What does it cost to align the spins of Lr²³⁺?

The lawrencium ion Lr²³⁺ has 80 electrons and a fixed nucleus, with H = Σᵢ(−½∇ᵢ² − 103/rᵢ) + W (continuum, nonrelativistic, atomic units), where W sums 1/rᵢⱼ over 3160 pairs. Bound the lowest energy E(S) at total spin S = 0, 6, 12, 18, 24, 30, 35, 39 and 40, and compare it with the ground state's, E₀.

Bounds, including those on the percentage cost of full polarization, are rounded outwards (lower ones down, upper ones up). Gaps and percentages come from the printed numbers.

The Hartree–Fock determinant [Xe] 4f¹⁴ 5d¹⁰ 5f² ³H gives E₀ ≤ −33374. A multiplet of spin S or more has a component with 40 + S electrons up and 40 − S down, which fill levels separately. Without W, shell n holds n² of each at −5304.5/n²:

S | up, by shell | down, by shell | Σ 1/(2n²) | E(S) ≥
0 | 1 + 4 + 9 + 16 + 10 | 1 + 4 + 9 + 16 + 10 | 22/5 | −46680
6 | 1 + 4 + 9 + 16 + 16 | 1 + 4 + 9 + 16 + 4 | 22/5 | −46680
12 | 1 + 4 + 9 + 16 + 22 | 1 + 4 + 9 + 14 | 1751/400 | −46441
18 | 1 + 4 + 9 + 16 + 25 + 3 | 1 + 4 + 9 + 8 | 103/24 | −45531
24 | 1 + 4 + 9 + 16 + 25 + 9 | 1 + 4 + 9 + 2 | 67/16 | −44426
30 | 1 + 4 + 9 + 16 + 25 + 15 | 1 + 4 + 5 | 287/72 | −42289
35 | 1 + 4 + 9 + 16 + 25 + 20 | 1 + 4 | 34/9 | −40079
39 | 1 + 4 + 9 + 16 + 25 + 24 | 1 | 10/3 | −35364
40 | 1 + 4 + 9 + 16 + 25 + 25 | 0 | 205/72 | −30207

This already excludes S = 40 for the ground state. Smearing the 80 electrons to Gaussians of width s lowers their repulsion, and their difference from a screening charge (charges q shaped like exp(−r²/a²)) has a positive Coulomb energy. Dropping that square gives Onsager's inequality W ≥ Σᵢu(rᵢ) − D, with u(r) = maxₛ[Σq erf(r/√(a² + s²))/r − 1/(√(2π)s)] and D = ΣΣqq′/√(π(a² + a′²)). That leaves independent electrons, whose lowest levels we add up. In −½∇² − 103/r + u with no condition on the spin, (q, a) = (3.3, 0.019), (12.6, 0.066), (32.6, 0.19), (31.5, 0.49) gives D ≤ 11200.68 and, per electron, the lower bounds 1s² −4720.78, 2s² −860.47, 2p⁶ −838.19, 3s² −242.57, 3p⁶ −230.99, 3d¹⁰ −208.82, 4s² −80.99, 4p⁶ −75.32, 4d¹⁰ −64.53, 4f¹⁴ −49.41, 5s² −33.30, 5p⁶ −30.81, 5d¹⁰ −26.22, 5f² −20.30, so E₀ ≥ −22656.12 − 11200.68 ≥ −33857.

Refitting the screening for each S, and taking a determinant of that spin, brackets each excitation energy:

S | determinant | E(S) ≤ | E(S) ≥ | E(S) − E₀
0 | [Xe] 4f¹⁴ 5d¹⁰ 5f² | −33374 | −33857 | 0 to 483
6 | [Xe] 4f¹⁴ 5d⁵ 5f⁷ | −33347 | −33828 | 0 to 510
12 | [Kr] 4d¹⁰ 4f¹² 5s 5p³ 5d⁵ 5f⁷ 5g² 6s 6p³ | −33223 | −33692 | 0 to 634
18 | [Kr] 4d⁹ 4f⁷ 5s 5p³ 5d⁵ 5f⁷ 5g⁸ 6s 6p³ | −32982 | −33434 | 0 to 875
24 | [Ar] 3d¹⁰ 4s² 4p⁴ 4d⁵ 4f⁷ 5s 5p³ 5d⁵ 5f⁷ 5g⁹ 6s 6p³ 6d⁵ | −32619 | −33048 | 326 to 1238
30 | [Ar] 3d⁶ 4s 4p³ 4d⁵ 4f⁷ 5s 5p³ 5d⁵ 5f⁷ 5g⁹ 6s 6p³ 6d⁵ 6f⁶ | −31575 | −31963 | 1411 to 2282
35 | [Ne] 3s 3p³ 3d⁵ 4s 4p³ 4d⁵ 4f⁷ 5s 5p³ 5d⁵ 5f⁷ 5g⁹ 6s 6p³ 6d⁵ 6f⁷ 6g³ 7s | −30285 | −30625 | 2749 to 3572
39 | 1s² 2s 2p³ 3s 3p³ 3d⁵ 4s 4p³ 4d⁵ 4f⁷ 5s 5p³ 5d⁵ 5f⁷ 5g⁹ 6s 6p³ 6d⁵ 6f⁷ 6g⁸ | −26613 | −26881 | 6493 to 7244
40 | 1s 2s 2p³ 3s 3p³ 3d⁵ 4s 4p³ 4d⁵ 4f⁷ 5s 5p³ 5d⁵ 5f⁷ 5g⁹ 6s 6p³ 6d⁵ 6f⁷ 6g⁹ | −21761 | −21989 | 11385 to 12096

Here are the certificates for four of these rows. For S = 18, (q, a) = (3.3, 0.019), (13.6, 0.069), (27.6, 0.19), (34.9, 0.53) and D ≤ 10333.04 (the unrounded sum of self-energies near 229, 1069, 1599, 917 and cross terms near 708, 538, 245, 2095, 1002, 1930). For S = 24, (q, a) = (3.3, 0.019), (12.7, 0.067), (25.9, 0.18), (37.3, 0.56) and D ≤ 9860.12 (the unrounded sum of self-energies near 229, 960, 1487, 991 and cross terms near 679, 533, 248, 1932, 948, 1853). For S = 35, (q, a) = (3.2, 0.019), (11.5, 0.066), (26.8, 0.23), (37.9, 0.66) and D ≤ 8194.30 (the unrounded sum of self-energies near 215, 799, 1246, 868 and cross terms near 605, 419, 207, 1453, 741, 1640). For S = 40, (q, a) = (2.8, 0.028), (10.7, 0.094), (28.2, 0.26), (38.1, 0.69) and D ≤ 7053.08 (the unrounded sum of self-energies near 112, 486, 1220, 839 and cross terms near 345, 341, 174, 1232, 661, 1644). Lower bounds on the filled levels:

subshell | S = 18 | S = 24 | S = 35 | S = 40
1s | 1↑ 1↓ −4741.20 | 1↑ 1↓ −4750.60 | 1↑ 1↓ −4812.68 | 1↑ −4929.11
2s | 1↑ 1↓ −878.61 | 1↑ 1↓ −888.46 | 1↑ 1↓ −941.43 | 1↑ −1001.07
2p | 3↑ 3↓ −856.80 | 3↑ 3↓ −866.61 | 3↑ 3↓ −921.65 | 3↑ −990.08
3s | 1↑ 1↓ −258.02 | 1↑ 1↓ −266.71 | 1↑ −301.82 | 1↑ −326.64
3p | 3↑ 3↓ −246.70 | 3↑ 3↓ −255.52 | 3↑ −292.29 | 3↑ −319.82
3d | 5↑ 5↓ −225.03 | 5↑ 5↓ −234.23 | 5↑ −274.96 | 5↑ −306.40
4s | 1↑ 1↓ −90.93 | 1↑ 1↓ −97.09 | 1↑ −114.71 | 1↑ −124.94
4p | 3↑ 3↓ −85.39 | 3↑ 1↓ −91.62 | 3↑ −109.82 | 3↑ −120.89
4d | 5↑ 4↓ −74.95 | 5↑ −81.39 | 5↑ −100.94 | 5↑ −112.97
4f | 7↑ −60.73 | 7↑ −67.64 | 7↑ −89.57 | 7↑ −101.55
5s | 1↑ −37.69 | 1↑ −40.67 | 1↑ −48.72 | 1↑ −52.62
5p | 3↑ −35.11 | 3↑ −38.06 | 3↑ −46.19 | 3↑ −50.33
5d | 5↑ −30.37 | 5↑ −33.27 | 5↑ −41.57 | 5↑ −45.87
5f | 7↑ −24.20 | 7↑ −27.04 | 7↑ −35.49 | 7↑ −39.46
5g | 8↑ −17.54 | 9↑ −20.35 | 9↑ −28.04 | 9↑ −31.34
6s | 1↑ −19.58 | 1↑ −20.70 | 1↑ −23.70 | 1↑ −25.04
6p | 3↑ −18.41 | 3↑ −19.49 | 3↑ −22.43 | 3↑ −23.83
6d | empty | 5↑ −17.31 | 5↑ −20.14 | 5↑ −21.51
6f | empty | empty | 7↑ −17.16 | 7↑ −18.29
6g | empty | empty | 3↑ −13.72 | 9↑ −14.46
7s | empty | empty | 1↑ −13.94 | empty

So E(18) ≥ −23100.22 − 10333.04 ≥ −33434, E(24) ≥ −23187.06 − 9860.12 ≥ −33048, E(35) ≥ −22430.31 − 8194.30 ≥ −30625 and E(40) ≥ −14935.32 − 7053.08 ≥ −21989. As −33048 > −33374, every ground state of Lr²³⁺ has S ≤ 23. S = 18 is not excluded: its determinant is 392 above the best one, but its gap is 452. Between neighbouring rows the bounds prove E(24) < E(30), E(30) < E(35), E(35) < E(39) and E(39) < E(40).

Each gap, split by evaluating the steps in the determinant, against its exchange energy X (uncertified):

S | gap | smearing loss | dropped square | the rest | X | gap/X
0 | 483 | 210 | 271 | 2 | 498 | 0.97
6 | 481 | 209 | 268 | 4 | 499 | 0.96
12 | 469 | 203 | 263 | 3 | 495 | 0.95
18 | 452 | 195 | 253 | 4 | 488 | 0.93
24 | 429 | 183 | 243 | 3 | 483 | 0.89
30 | 388 | 164 | 221 | 3 | 464 | 0.84
35 | 340 | 141 | 197 | 2 | 453 | 0.75
39 | 268 | 107 | 159 | 2 | 421 | 0.64
40 | 228 | 84 | 141 | 3 | 396 | 0.58

From S = 0 to 40 the antiparallel pairs, which no Fermi hole keeps apart, go from 1600 to 0, and the smearing loss from 42% to 21% of X. Full polarization costs between 34.1% and 35.8% of the total binding energy.